The saturation field of a spin-½ Heisenberg strip with four sites and one heptagon per cell

Each cell n ∈ ℤ has spins aₙ, bₙ, cₙ and dₙ of length ½ (ħ = 1), and

H = H₀ − h Sᶻ_total, with H₀ = Σₙ [aₙ·bₙ + bₙ·cₙ + 0.5 (aₙ·dₙ + dₙ·cₙ₊₁) + cₙ·aₙ₊₁].

Bracket h_sat, the least h at which the polarized state is a ground state.

Upper bounds are rounded up.

The polarized state has ⟨H₀⟩ = 3 × 1/4 + 2 × 0.5 × 1/4 = 1 per cell. A magnon (one spin lowered by a step) of momentum k costs an eigenvalue of h + T, where the Hermitian matrix T has

T_aa = −1.25, T_bb = −1, T_cc = −1.25, T_dd = −0.5, T_ab = 0.5, T_ac = 0.5 e^(−ik), T_ad = 0.25, T_bc = 0.5, T_bd = 0, T_cd = 0.25 e^(−ik).

With u = cos k, det(h + T) = h⁴ − 4h³ + 4.9375h² + 0.125u²h + 0.25uh − 2.125h − 0.125u² − (5/32)u + 9/32. This is h(h − 1.75)(h² − 2.25h + 1) at k = 0 and (h − 1)(h − 0.25)(h² − 2.75h + 1.25) at k = π. Over all k, the largest root in h occurs at k = π. Below it a magnon lowers the energy, so h_sat ≥ h₁ = (11 + √41)/8 ≈ 2.17539.

For each spin let ν = ½ − Sᶻ and β = S⁺. Then, summing the quadratic form over sites, H = const + β†(h + T)β + V, with

V = Σₙ [ν(aₙ)ν(bₙ) + ν(bₙ)ν(cₙ) + 0.5 [ν(aₙ)ν(dₙ) + ν(dₙ)ν(cₙ₊₁)] + ν(cₙ)ν(aₙ₊₁)].

Every part is nonnegative at h₁, so h_sat = h₁ exactly.

For comparison, H is the sum of the translates of

K = a₂·b₂ + b₂·c₂ + (1/2) (a₂·d₂ + d₁·c₂) + c₁·a₂ − h[aᶻ₂ + bᶻ₂ + (1/2) (cᶻ₁ + cᶻ₂ + dᶻ₁ + dᶻ₂)],

whose polarized state lies below all its states with 1, 2, 3 and 4 magnons beyond h ≈ 2.263, 2.003, 1.487 and 1.125 respectively (no larger number needs more than the highest of these), so h_sat ≤ 2.263. Adding to K the best terms that cancel between translates gives 2.17540.

With coupling g on aₙ·bₙ + bₙ·cₙ + cₙ·aₙ₊₁, the cluster a₁…d₂ confirms each h₁ as h_sat to 0.00001:

g | h₁ | reached at
−1 | (−3 + √73)/8 ≈ 0.6930 | k = 0
0.25 | 0.9357 | k ≈ 0.498π
0.5 | 1.2601 | k ≈ 0.554π
1.5 | (8 + √22)/4 ≈ 3.1726 | k = π
2 | (21 + 3√17)/8 ≈ 4.1712 | k = π
3 | (31 + √337)/8 ≈ 6.1697 | k = π